Intermediate Hamiltonians for the Hellmann pseudopotential in two dimensions

In the continuum in two dimensions, H = −½∇² + V(r) in atomic units, with V(r) = −1/r + 20e^(−0.1r)/r. Bound the lowest level E with |m| = 1 and with |m| = 2, by splitting off a solvable Coulomb Hamiltonian H₀ and projecting the rest on N functions. Errors, in brackets, are relative to the binding energy.

Bounds are rounded outwards (lower ones down, upper ones up), and the Sturmians' κ and Z in the safe direction. Errors come from the printed numbers.

Write H = H₀ + W with W > 0. By Cauchy–Schwarz, W ≥ Σ|i⟩(B⁻¹)ᵢⱼ⟨j| for any N functions, where Bᵢⱼ = ⟨i|1/W|j⟩. Bazley takes H₀'s lowest eigenstates, so the levels are bounded below by those of an N×N matrix, but capped at the first level of H₀ that is left out. Ritz's upper bound uses ⟨i|W|j⟩ in place of B⁻¹. Integrals and eigenvalues are enclosed in interval arithmetic, and errors are measured from the middle of a validated node count's interval. The tables give that matrix's lowest eigenvalue, the cap, and the resulting bounds.

For |m| = 1, −0.01450278 < E < −0.01450277, and the next level is between −0.010605 and −0.010604. The base potential −1.05/r leaves W = 0.05/r + 20e^(−0.1r)/r. H₀'s levels begin −0.245, −0.0882 and −0.045, and its first two reduced radial functions are r^(3/2) e^(−7r/10) and (1 − 7r/25)r^(3/2) e^(−21r/50). In the first, ⟨1/W⟩ ≈ 0.20616196, whose inverse 4.85056 replaces ⟨W⟩ = 308273/40500 ≈ 7.61168. For N = 2, with normalized functions, B ≈ [[0.206162, −0.124487], [−0.124487, 1.21094]] and B⁻¹ ≈ [[5.17158, 0.531649], [0.531649, 0.880459]].
N | matrix's lowest | cap | lower | Ritz | lower, next level
1 | 4.606 | −0.0882 | −0.0882 (508%) | 7.37 (50900%) | −0.0882 (732%)
2 | 0.7250 | −0.045 | −0.0450 (210%) | 1.19 (8310%) | −0.0450 (324%)
3 | 0.0979 | −49/1800 | −0.0273 (88%) | 0.220 (1620%) | −0.0273 (157%)
4 | −0.00534 | −441/24200 | −0.0183 (26%) | 0.0228 (257%) | −0.0183 (73%)
6 | −0.014648 | −0.0098 | −0.01465 (1.0%) | −0.014432 (0.49%) | −0.01123 (5.9%)
The cap sets the lower bound on E at N = 1, 2, 3 and 4.

The deeper base −1.2/r, tuned for N = 6, has the levels −0.32, −0.1152 and −72/1225. In its lowest state, ⟨1/W⟩ ≈ 0.170203, whose inverse 5.87534 replaces ⟨W⟩ = 1105368/122825 ≈ 8.99954. For N = 2, with normalized functions, B ≈ [[0.170203, −0.0964620], [−0.0964620, 0.906528]] and B⁻¹ ≈ [[6.25240, 0.665306], [0.665306, 1.17390]].
N | matrix's lowest | cap | lower | Ritz | lower, next level
1 | 5.555 | −0.1152 | −0.116 (700%) | 8.68 (60000%) | −0.116 (994%)
2 | 0.9695 | −72/1225 | −0.0588 (305%) | 1.50 (10400%) | −0.0588 (454%)
3 | 0.1669 | −8/225 | −0.0356 (145%) | 0.314 (2270%) | −0.0356 (236%)
4 | 0.01032 | −72/3025 | −0.0239 (65%) | 0.0483 (433%) | −0.0239 (125%)
6 | −0.01452004 | −8/625 | −0.014521 (0.13%) | −0.014415 (0.61%) | −0.0128 (21%)
The cap sets the lower bound on E at N = 1, 2, 3 and 4.

Bound Coulomb states are not complete, but the Sturmians Sₙ, which are r^(3/2) e^(−κr) times Laguerre polynomials orthonormal in the weight 1/r, are. With a base −Z/r, they make H₀ + ½κ² diagonal, with entries κ(n + 1.5) − Z for n = 0, 1, …. Projecting W on Sₙ/r then proves E ≥ −½κ² if that diagonal plus B⁻¹ is positive, and no omitted entry is negative. Any Z ≥ 1 keeps W positive, and Z is taken about as large as the omitted entries allow. The Ritz column uses its own κ, at which −½κ² is its result. For N = 1, κ = 0.42 and Z = 1.05 give the entries −0.42 and 0, and B⁻¹ ≈ 13.7266 lifts the first to 13. For N = 2, κ = 0.3 and Z = 1.05 give the entries −0.6, −0.3 and 0. Then B ≈ [[0.08598060, −0.02956874], [−0.02956874, 0.1335355]], and the sum [[11.9892, 2.78762], [2.78762, 7.80591]] has determinant 86.
N | κ | Z | lower | Sturmian Ritz | time
1 | 0.42 | 1.05 | −0.0882 (508%) | none found | 70 ms
2 | 0.3 | 1.05 | −0.0450 (210%) | −0.0025 (83%) | 0.2 s
3 | 0.234 | 1.05 | −0.0274 (89%) | −0.0061 (58%) | 0.4 s
4 | 0.191 | 1.05 | −0.0183 (26%) | −0.0100 (31%) | 0.6 s
6 | 0.170349 | 1.27 | −0.0145094 (0.046%) | −0.01437 (0.92%) | 0.9 s
From below, six Sturmians beat the best result with six bound states.

For |m| = 2, −0.013959917 < E < −0.013959916, and the next level is between −0.010231 and −0.010230. With the base −1.05/r, H₀'s levels begin −0.0882, −0.045 and −49/1800, and its first two reduced radial functions are r^(5/2) e^(−21r/50) and (1 − 3r/25)r^(5/2) e^(−3r/10). In the first, ⟨1/W⟩ ≈ 0.861369, whose inverse 1.16094 replaces ⟨W⟩ ≈ 1.92308. For N = 2, with normalized functions, B ≈ [[0.861369, −0.720676], [−0.720676, 5.40389]] and B⁻¹ ≈ [[1.30675, 0.174271], [0.174271, 0.208293]].
N | matrix's lowest | cap | lower | Ritz | lower, next level
1 | 1.073 | −0.045 | −0.0450 (222%) | 1.84 (13300%) | −0.0450 (340%)
2 | 0.1353 | −49/1800 | −0.0273 (96%) | 0.302 (2260%) | −0.0273 (167%)
3 | −0.00093 | −441/24200 | −0.0183 (31%) | 0.0356 (355%) | −0.0183 (79%)
4 | −0.014436 | −441/33800 | −0.01444 (3.4%) | −0.0097 (31%) | −0.0131 (28%)
6 | −0.0139876 | −441/57800 | −0.013988 (0.20%) | −0.0139523 (0.055%) | −0.01040 (1.7%)
The cap sets the lower bound on E at N = 1, 2 and 3.

The deeper base −1.4/r, tuned for N = 6, has the levels −0.1568, −0.08 and −98/2025. In its lowest state, ⟨1/W⟩ ≈ 0.495175, whose inverse 2.01949 replaces ⟨W⟩ ≈ 3.01085. For N = 2, with normalized functions, B ≈ [[0.495175, −0.329899], [−0.329899, 2.25214]] and B⁻¹ ≈ [[2.23788, 0.327811], [0.327811, 0.492041]].
N | matrix's lowest | cap | lower | Ritz | lower, next level
1 | 1.863 | −0.08 | −0.0800 (473%) | 2.86 (20600%) | −0.0800 (682%)
2 | 0.3500 | −98/2025 | −0.0484 (247%) | 0.589 (4320%) | −0.0484 (373%)
3 | 0.05241 | −98/3025 | −0.0324 (132%) | 0.119 (952%) | −0.0324 (217%)
4 | −0.00509 | −98/4225 | −0.0232 (66%) | 0.0094 (167%) | −0.0232 (127%)
6 | −0.01396099 | −98/7225 | −0.0139610 (0.0078%) | −0.0139539 (0.043%) | −0.0136 (33%)
The cap sets the lower bound on E at N = 1, 2, 3 and 4.

With Sturmians, the entries are κ(n + 2.5) − Z. For N = 1, κ = 0.3 and Z = 1.05 give the entries −0.3 and 0, and B⁻¹ ≈ 8.09870 lifts the first to 7.8. For N = 2, κ = 0.234 and Z = 1.05 give the entries −0.465, −0.231 and 0.003. Then B ≈ [[0.164344, −0.0978503], [−0.0978503, 0.319483]], and the sum [[6.97688, 2.27928], [2.27928, 3.59715]] has determinant 20.
N | κ | Z | lower | Sturmian Ritz | time
1 | 0.3 | 1.05 | −0.0450 (222%) | −0.0015 (89%) | 80 ms
2 | 0.234 | 1.05 | −0.0274 (96%) | −0.0051 (63%) | 0.2 s
3 | 0.191 | 1.05 | −0.0183 (31%) | −0.0091 (35%) | 0.4 s
4 | 0.16745 | 1.08 | −0.014020 (0.43%) | −0.0123 (12%) | 0.5 s
6 | 0.1670967 | 1.42 | −0.01396066 (0.0053%) | −0.013937 (0.16%) | 1 s
From below, six Sturmians beat the best result with six bound states.